Stability against breakup of charges (−1, −1, +1, −2, +2) of masses (5, 5, 3, 1.5, 1) in a plane

Five point charges move in a continuous plane, with H = Σ pᵢ²/2mᵢ + Σᵢ<ⱼ qᵢqⱼ/rᵢⱼ and ħ = 1. Particles 1 to 5 have charges −1, −1, +1, −2, +2 and masses 5, 5, 3, 1.5, 1. E is the bottom of the spectrum, at zero total momentum, with identical particles symmetric in space. Labels such as 13 name groups of particles. Is there a bound state, and by how much?

All bounds are rounded outwards (lower ones down, upper ones up). Percentages come from the printed numbers and, except the first trial function's, are rounded down.

By the HVZ theorem the continuum starts at the lowest breakup into two fragments. A trial energy proves binding only against lower bounds on those. A fragment with no attraction counts as 0, and a pair with attraction −g/r and ν = 1/mᵢ + 1/mⱼ has −2g²/ν. Triples are bounded below by a verified local energy (Barta) or by their pairs, and quadruples by a splitting into triples. Upper bounds come from Gaussians or from their own breakups. Rounded outwards:
13, 23: g = 1, ν = 8/15, energy −3.75
15, 25: g = 2, ν = 1.2, energy [−6.6667, −6.6666]
34: g = 2, ν = 1, energy −8
45: g = 4, ν = 5/3, energy −19.2
123: [−4.2859, −4.2489], at least 13% below its pair 13
125: [−10.8998, −10.8424], at least 62% below its pair 15
134, 234: [−8.0116, −8.0000], not shown to be below its pair 34
135, 235: [−6.6798, −6.6666], not shown to be below its pair 15
145, 245: [−19.4920, −19.3281], at least 0.66% below its pair 45
345: [−19.5428, −19.4174], at least 1.1% below its pair 45
1234: [−8.1830, −8.0000]
1235: [−14.3482, −11.9048]
1245: [−20.2391, −19.3281]
1345, 2345: [−26.3916, −23.5381]

The breakups, up to symmetry, are:
fragments | their charges | energy
1345 + 2 | 0, −1 | [−26.3916, −23.5381]
123 + 45 | −1, 0 | [−23.4859, −23.4489]
145 + 23 | −1, 0 | [−23.2420, −23.0781]
345 + 12 | +1, −2 | [−19.5428, −19.4174]
1245 + 3 | −2, +1 | [−20.2391, −19.3281]
125 + 34 | 0, −1 | [−18.8998, −18.8424]
134 + 25 | −2, +1 | [−14.6783, −14.6666]
1235 + 4 | +1, −2 | [−14.3482, −11.9048]
1234 + 5 | −3, +2 | [−8.1830, −8.0000]
135 + 24 | +2, −3 | [−6.6798, −6.6666]
124 + 35 | −4, +3 | 0
The lowest is 1345 + 2.

A first trial function is exp(−Σ aᵢⱼrᵢⱼ²), with a₁₃ = a₂₃ = 2.3, a₁₅ = a₂₅ = 0.029, a₃₄ = 0.042, a₄₅ = 9.0 and the rest zero. Its kinetic energy is Σaν ≈ (2 × 2.3 × 8/15 + 2 × 0.029 × 1.2 + 0.042 × 1 + 9.0 × 5/3) ≈ 17.56. Each ⟨1/r⟩ is √(2π/Ω), where Ω is the pair's resistance in a network of conductances aᵢⱼ: Ω₁₂ = 0.8587, Ω₁₃ = Ω₂₃ = 0.4309, Ω₁₄ = Ω₂₄ = 10.29, Ω₁₅ = Ω₂₅ = 10.27, Ω₃₄ = 10.11, Ω₃₅ = 10.09, Ω₄₅ = 0.1108. The potential energy is 2.705 − 2 × 3.819 + 4 × 0.7814 − 4 × 0.7822 − 2 × 0.7883 + 2 × 0.7891 − 4 × 7.530 ≈ −35.05. The total, about −17.49, is 34% short of −26.3916.

Sums of such Gaussians, symmetrized and with every aᵢⱼ locally optimized as a random search adds terms, under a growing cap on their widths, give in ball arithmetic the upper bounds U. Margins are relative, and rounded down.
Gaussians | U | margin below −26.3916 | below −23.5381 (no proof) | seconds
1 | −18.29 | −30.7% | −22.3% | 0.1
4 | −22.73 | −13.9% | −3.44% | 0.5
12 | −23.70 | −10.2% | 0.687% | 1.1
35 | −24.3927 | −7.58% | 3.63% | 2.6
100 | −24.5717 | −6.90% | 4.39% | 7.9
300 | −24.6034 | −6.78% | 4.52% | 35

The best U is 1.1 below the fragments' own upper bound, but two upper bounds prove nothing. Binding stays unproved until 1345 + 2 can be shown to lie above −24.6034. A separate splitting of H into triples gives E ≥ −32.409, so the binding energy is at most 8.88.

In the last trial state (⟨1/r⟩ is rounded so as to raise the energy, and ⟨r⟩ is uncertified):
pairs | qᵢqⱼ | ⟨1/r⟩ | ⟨r⟩ | ⟨r⟩ of the pair alone
12 | +1 | 2.8042 | 0.528 | –
13, 23 | −1 | 5.3414 | 0.383 | 0.267
14, 24 | +2 | 3.0419 | 0.517 | –
15, 25 | −2 | 4.0755 | 0.488 | 0.300
34 | −2 | 4.7395 | 0.440 | 0.250
35 | +2 | 3.4902 | 0.468 | –
45 | −4 | 8.6735 | 0.238 | 0.208